Gd⁷⁺ with a weaker or stronger exclusion principle

The gadolinium ion Gd⁷⁺ has 57 electrons and a fixed nucleus, with H = Σᵢ(−½∇ᵢ² − 64/rᵢ) + W (continuum, nonrelativistic, atomic units), where W sums 1/rᵢⱼ over 1596 pairs. Suppose that the electrons were fermions with g spin states: g = 2 is the real case, and g = 57 has the same lowest energy as bosons. Bound the lowest energy E(g) for g = 1, 2, 3, 4, 8 and 57.

Bounds on energies and on their ratios are rounded outwards (lower ones down, upper ones up). Gaps and percentages come from the printed numbers.

Without W, shell n holds gn² particles at −2048/n²:

g | shell populations | Σ 1/(2n²) | E(g) ≥
1 | 1, 4, 9, 16, 25, 2 | 91/36 | −10354
2 | 2, 8, 18, 29 | 125/32 | −16000
3 | 3, 12, 27, 15 | 159/32 | −20352
4 | 4, 16, 36, 1 | 193/32 | −24704
8 | 8, 32, 17 | 161/18 | −36637
57 | 57 | 57/2 | −116736

Smearing the 57 electrons to Gaussians of width s lowers their repulsion, and their difference from a screening charge (charges q shaped like exp(−r²/a²)) has a positive Coulomb energy. Dropping that square gives Onsager's inequality W ≥ Σᵢu(rᵢ) − D, with u(r) = maxₛ[Σq erf(r/√(a² + s²))/r − 1/(√(2π)s)] and D = ΣΣqq′/√(π(a² + a′²)). That leaves independent electrons, whose lowest levels we add up. This holds for every g, with g(2l + 1) places in each level of −½∇² − 64/r + u.

For g = 1, (q, a) = (2.8, 0.045), (9.4, 0.15), (19.5, 0.39), (24.7, 1.1) gives D ≤ 2528.85 and, per electron, the lower bounds 1s −1856.56, 2s −350.72, 2p³ −344.27, 3s −102.14, 3p³ −98.43, 3d⁵ −91.12, 4s −33.38, 4p³ −31.41, 4d⁵ −27.57, 4f⁷ −22.06, 5s −11.40, 5p³ −10.44, 5d⁵ −8.62, 5f⁷ −6.12, 6s −4.41, 6p³ −4.01, 6d⁵ −3.28, 5g² −3.26, so E(1) ≥ −4681.02 − 2528.85 ≥ −7210. Hartree–Fock for 1s 2s 2p³ 3s 3p³ 3d⁵ 4s 4p³ 4d⁵ 4f⁷ 5s 5p³ 5d⁵ 5f⁷ 5g² 6s 6p³ 6d⁵ gives E(1) ≤ −7105.

For g = 2, (q, a) = (1.9, 0.024), (7.1, 0.074), (18, 0.2), (29, 0.6) gives D ≤ 4019.89 (the unrounded sum of self-energies near 60.0, 272, 646, 559 and cross terms near 196, 192, 104, 676, 384, 931) and, per electron, the lower bounds 1s² −1754.70, 2s² −286.26, 2p⁶ −273.93, 3s² −67.16, 3p⁶ −61.43, 3d¹⁰ −50.46, 4s² −16.79, 4p⁶ −14.48, 4d¹⁰ −10.25, 5s² −5.58, 4f⁹ −4.92, so E(2) ≥ −7011.40 − 4019.89 ≥ −11032. Hartree–Fock for [Kr] 4d¹⁰ 4f⁶ 5s² 5p³ gives E(2) ≤ −10808.

For g = 3, (q, a) = (2.5, 0.021), (9.3, 0.069), (25.8, 0.21), (19, 0.63) gives D ≤ 5277.93 and, per electron, the lower bounds 1s³ −1674.60, 2s³ −241.87, 2p⁹ −224.85, 3s³ −47.33, 3p⁹ −40.54, 3d¹⁵ −27.83, 4s³ −11.25, 4p⁹ −9.13, 4d³ −5.67, so E(3) ≥ −8830.29 − 5277.93 ≥ −14109. Hartree–Fock for 1s³ 2s³ 2p⁹ 3s³ 3p⁹ 3d¹⁵ 4s³ 4p⁹ 4d³ gives E(3) ≤ −13779.

For g = 4, (q, a) = (3.1, 0.019), (12.3, 0.069), (21.6, 0.21), (19.7, 0.39) gives D ≤ 6626.39 and, per electron, the lower bounds 1s⁴ −1602.65, 2s⁴ −205.06, 2p¹² −184.14, 3s⁴ −30.86, 3p¹² −23.79, 3d²⁰ −11.29, 4s −7.21, so E(4) ≥ −10082.45 − 6626.39 ≥ −16709. Hartree–Fock for 1s⁴ 2s⁴ 2p¹² 3s⁴ 3p¹² 3d²⁰ 4s gives E(4) ≤ −16277.

For g = 8, (q, a) = (4.1, 0.015), (5.6, 0.037), (27.4, 0.098), (19.4, 0.36) gives D ≤ 10034.30 and, per electron, the lower bounds 1s⁸ −1403.10, 2s⁸ −131.09, 2p²⁴ −100.00, 3s⁸ −19.33, 3p⁹ −13.05, so E(8) ≥ −14945.61 − 10034.30 ≥ −24980. Hartree–Fock for 1s⁸ 2s⁸ 2p²⁴ 3s⁸ 3p⁹ gives E(8) ≤ −24227.

For g = 57, (q, a) = (2.6, 0.0079), (16.8, 0.017), (27.4, 0.032), (10.1, 0.062) gives D ≤ 44311.30 (the unrounded sum of self-energies near 341, 6623, 9360, 656 and cross terms near 2629, 2439, 474, 14334, 2978, 4476) and, per electron, the lower bounds 1s⁵⁷ −388.14, so E(57) ≥ −22123.98 − 44311.30 ≥ −66436. Hartree–Fock for 1s⁵⁷ gives E(57) ≤ −62952. By hand, 57 copies of exp(−ζr) with ζ = 64 − 5 × 56/16 = 46.5 give −57ζ²/2 ≤ −61624.

Each gap, split by evaluating the steps in the determinant, against its exchange and self-interaction energy X (uncertified):

g | gap | gap/upper bound's size | smearing loss | dropped square | the rest | X | gap/X
1 | 105 | 1.5% | 38 | 66 | 1 | 185 | 0.57
2 | 224 | 2.1% | 96 | 125 | 3 | 234 | 0.96
3 | 330 | 2.4% | 147 | 179 | 4 | 270 | 1.2
4 | 432 | 2.7% | 192 | 236 | 4 | 301 | 1.4
8 | 753 | 3.1% | 328 | 418 | 7 | 378 | 2.0
57 | 3484 | 5.5% | 1347 | 2100 | 37 | 777 | 4.5

Thomas–Fermi theory would make E proportional to g^(2/3), which ratios of the bounds can test.

g | (g/2)^(2/3) | E(g)/E(2), certified | that scaling is
1 | 0.630 | 0.644 to 0.668 | too small
3 | 1.310 | 1.249 to 1.306 | too large
4 | 1.587 | 1.475 to 1.546 | too large
8 | 2.520 | 2.196 to 2.312 | too large
57 | 9.330 | 5.706 to 6.147 | too large

So the exclusion principle costs Gd⁷⁺ between 51920 and 55628 hartree.